Density-matrix bounds for chlorine monoxide (ClO) as its bond stretches, (11e, 7o)

The bond length is set to r = 1.4, 1.59, 1.9, 2.3, 2.7, 3.2 and 4 Å. At each point H is the Coulomb Hamiltonian of 11 electrons in the 7 natural orbitals of a ²B₁ CASSCF/cc-pVTZ solution, with 7 inner orbitals (4 a₁, 1 b₁, 2 b₂) kept full. This finite model is defined by its integrals in double precision, and its lower bounds say nothing about the continuum.

Orbitals at 1.59 Å (C2v labels; main atomic weights):
1 (a₁): mainly s (σ); Cl 3s 74%, O 2s 25%
2 (b₂): π*; O 2p 63%, Cl 3p 36%
3 (a₁): mainly s (σ); O 2s 70%, Cl 3s 20%
4 (b₁): π; Cl 3p 82%, O 2p 18%
5 (a₁): σ; O 2p 55%, Cl 3p 43%
6 (b₁): π*; O 2p 82%, Cl 3p 18%
7 (a₁): σ*; Cl 3p 47%, O 2p 36%

E(r) is H's lowest doublet eigenvalue, in millihartree (mEh) from −534.291 hartree. The correlation energy will mean its depth below Φ, the high-spin determinant of these orbitals with most weight in that state. How do the lower bounds hold up along this path, and what do they prove about its shape?

Energy bounds are rounded outwards (lower ones down, upper ones up). The gaps and percentages that follow come from the printed numbers, and are rounded up where marked ≤.

⟨H⟩ is linear in the one- and two-electron density matrices (the moments), so its minimum under conditions that every state obeys is a lower bound, here certified in interval arithmetic. The minimizing moments are called the optimum. With annihilators a, occupations n = a†a and their total N, ⟨B†B⟩ ≥ 0 for any linear combination B of monomials aa (D), a†a† (Q) or a†a (G). For aaa (T1) or a†aa (T2), the three-electron terms cancel in ⟨B†B + BB†⟩ ≥ 0. With S_z = S = 1/2, the sum rules are ⟨X(N↑ − 6)⟩ = ⟨X(N↓ − 5)⟩ = ⟨XS₊⟩ = 0 for X = 1 or a†a.

Full CI gives the trial state Ψ (²B₁), which is numerically exact, so the gaps below are the lower bounds' own slack.
r | natural occupations | weight of Φ | correlation energy | E ≤
1.4 Å | 2.00 2.00 2.00 1.98 1.97 1.01 0.03 | 0.98 | 38.5 | −10.732
1.59 Å | 2.00 2.00 2.00 1.98 1.95 1.02 0.06 | 0.96 | 48.6 | −48.839
1.9 Å | 2.00 2.00 2.00 1.99 1.86 1.01 0.15 | 0.91 | 68.5 | −35.446
2.3 Å | 2.00 2.00 2.00 2.00 1.58 1.00 0.42 | 0.75 | 118 | −6.601
2.7 Å | 2.00 2.00 2.00 2.00 1.29 1.00 0.71 | 0.55 | 181 | 3.151
3.2 Å | 2.00 2.00 2.00 2.00 1.12 1.00 0.88 | 0.44 | 238 | 5.348
4 Å | 2.00 2.00 2.00 2.00 1.03 1.00 0.97 | 0.39 | 285 | 5.620
At 2.7 Å, 3.2 Å and 4 Å, Φ is a poor reference. It may lie well above the Hartree–Fock determinant, which would make the relative gaps there look smaller.

Lower bounds, with each gap as a share of the correlation energy:
r | DQ | DQG | DQG+T1 | DQG+T1+T2
1.4 Å | −56.9 (120%) | −11.370 (1.7%) | −10.923 (0.50%) | −10.733 (≤ 0.0026%)
1.59 Å | −114.8 (136%) | −49.871 (2.1%) | −49.196 (0.73%) | −48.840 (≤ 0.0021%)
1.9 Å | −130.5 (139%) | −36.358 (1.3%) | −35.976 (0.77%) | −35.447 (≤ 0.0015%)
2.3 Å | −134.7 (109%) | −6.873 (0.23%) | −6.846 (0.21%) | −6.602 (≤ 0.00085%)
2.7 Å | −148.6 (84%) | 3.085 (0.036%) | 3.089 (0.034%) | 3.150 (≤ 0.00056%)
3.2 Å | −164.9 (72%) | 5.335 (0.0055%) | 5.336 (0.0050%) | 5.347 (≤ 0.00043%)
4 Å | −180.5 (65%) | 5.618 (≤ 0.00071%) | 5.618 (≤ 0.00071%) | 5.619 (≤ 0.00036%)
mean seconds | 0.4 | 0.8 | 1.5 | 7.4

Next is the DQG optimum, uncertified. An eigenvalue is the least value of a condition's mean square over B with coefficients of norm 1 (– if above −10⁻⁵). Points where its gap is at most 0.002 mEh are left out.
r | DQG gap | largest difference from Ψ's occupations | T1 eigenvalue | T2 eigenvalue | gap closed by T1
1.4 Å | 0.638 | 0.0014 | −0.00094 | −0.0014 | 70%
1.59 Å | 1.032 | 0.0028 | −0.0022 | −0.0028 | 65%
1.9 Å | 0.912 | 0.0043 | −0.0020 | −0.0031 | 42%
2.3 Å | 0.272 | 0.0027 | −0.00055 | −0.0011 | 9.9%
2.7 Å | 0.066 | 0.0014 | −0.00013 | −0.00034 | 6.1%
3.2 Å | 0.013 | 0.0005 | −0.00001 | −0.00005 | 7.7%

At 1.59 Å, where the DQG gap is largest in mEh, Ψ has the leading weights |2222210⟩ 0.963, |2221121⟩ 0.017, |2222012⟩ 0.016 (digits are occupations of that point's natural orbitals, in order). The DQG optimum violates T2, for example on orbitals 4 [π], 5 [σ] and 7 [σ*]. Take B₁ = a†₇↑a₅↓a₄↓ and B₂ = a†₅↑a₇↓a₄↓ (braces are anticommutators).
rounded mean of | Ψ | DQG
{B₁†, B₁} = n₄↓n₅↓(1−n₇↑) + (1−n₄↓)(1−n₅↓)n₇↑ = n₇↑ + n₄↓n₅↓ − n₄↓n₇↑ − n₅↓n₇↑ | 0.9637 | 0.9619
{B₂†, B₂} = n₄↓(1−n₅↑)n₇↓ + (1−n₄↓)n₅↑(1−n₇↓) | 0.0156 | 0.0159
{B₁†, B₂} = −[n₄↓ + (1−n₄↓)]a†₅↑a†₅↓a₇↓a₇↑ = −a†₅↑a†₅↓a₇↓a₇↑ | 0.1223 | 0.1254
In the last column the cross term's size exceeds the Cauchy–Schwarz limit √(0.9619×0.0159) = 0.1237. For B = B₁ − 7B₂, ⟨B†B + BB†⟩ = 0.9619 + 49×0.0159 − 14×0.1254 = −0.0146, against 0.0159 in Ψ. Alone, this 2×2 block gives E ≥ −49.848, closing 2.2% of the gap.

That optimum also violates T1, for example on orbitals 4 [π], 5 [σ], 6 [π*] and 7 [σ*]. Take B₁ = a₅↓a₅↑a₄↓, B₂ = a₇↓a₇↑a₆↓, B₃ = a₆↓a₅↓a₅↑ and B₄ = a₇↑a₆↓a₅↓, with {B₁†, B₂} = 0.
rounded mean of | Ψ | DQG
{B₁†, B₁} = n₄↓n₅↑n₅↓ + (1−n₄↓)(1−n₅↑)(1−n₅↓) = 1 − n₄↓ − n₅↑ − n₅↓ + n₄↓n₅↑ + n₄↓n₅↓ + n₅↑n₅↓ | 0.9657 | 0.9639
{B₂†, B₂} = n₆↓n₇↑n₇↓ + (1−n₆↓)(1−n₇↑)(1−n₇↓) | 0.9637 | 0.9628
{B₃†, B₃} = n₅↑n₅↓n₆↓ + (1−n₅↑)(1−n₅↓)(1−n₆↓) | 0.0161 | 0.0167
{B₄†, B₄} = n₅↓n₆↓n₇↑ + (1−n₅↓)(1−n₆↓)(1−n₇↑) | 0.0102 | 0.0109
{B₁†, B₃} = [n₅↑n₅↓ − (1−n₅↑)(1−n₅↓)]a†₄↓a₆↓ = −(1 − n₅↑ − n₅↓)a†₄↓a₆↓ | 0.0065 | 0.0120
{B₁†, B₄} = [n₅↓ + (1−n₅↓)]a†₄↓a†₅↑a₇↑a₆↓ = a†₄↓a†₅↑a₇↑a₆↓ | 0.0960 | 0.0995
{B₂†, B₃} = [n₆↓ + (1−n₆↓)]a†₇↑a†₇↓a₅↓a₅↑ = a†₇↑a†₇↓a₅↓a₅↑ | −0.1223 | −0.1254
{B₂†, B₄} = [n₆↓n₇↑ − (1−n₆↓)(1−n₇↑)]a†₇↓a₅↓ = −(1 − n₆↓ − n₇↑)a†₇↓a₅↓ | −0.0099 | −0.0105
{B₃†, B₄} = [n₅↓n₆↓ − (1−n₅↓)(1−n₆↓)]a†₅↑a₇↑ = −(1 − n₅↓ − n₆↓)a†₅↑a₇↑ | 0.0019 | 0.0036
For B = B₁ + 2B₂ + 15B₃ − 13B₄, the last column gives ⟨B†B + BB†⟩ = 0.9639 + 4×0.9628 + 225×0.0167 + 169×0.0109 + 30×0.0120 − 26×0.0995 − 60×0.1254 + 52×0.0105 − 390×0.0036 = −0.1943, against 0.3016 in Ψ. Alone, this 4×4 block gives E ≥ −49.853, closing 1.7% of the gap.

One point's lower bound and another's upper bound enclose E(4 Å) − E(1.59 Å), which the trial energies put at 54.459.
conditions | at least | at most | width over that
DQG | 5.618 − (−48.839) = 54.457 | 5.620 − (−49.871) = 55.491 | 1.9%
DQG+T1 | 5.618 − (−48.839) = 54.457 | 5.620 − (−49.196) = 54.816 | 0.66%
DQG+T1+T2 | 5.619 − (−48.839) = 54.458 | 5.620 − (−48.840) = 54.46 | 0.0037%
DQG proves that 1.59 Å is the lowest of these points in this orbital space, whereas DQ cannot rule out 1.4 Å, 1.9 Å, 2.3 Å, 2.7 Å, 3.2 Å or 4 Å.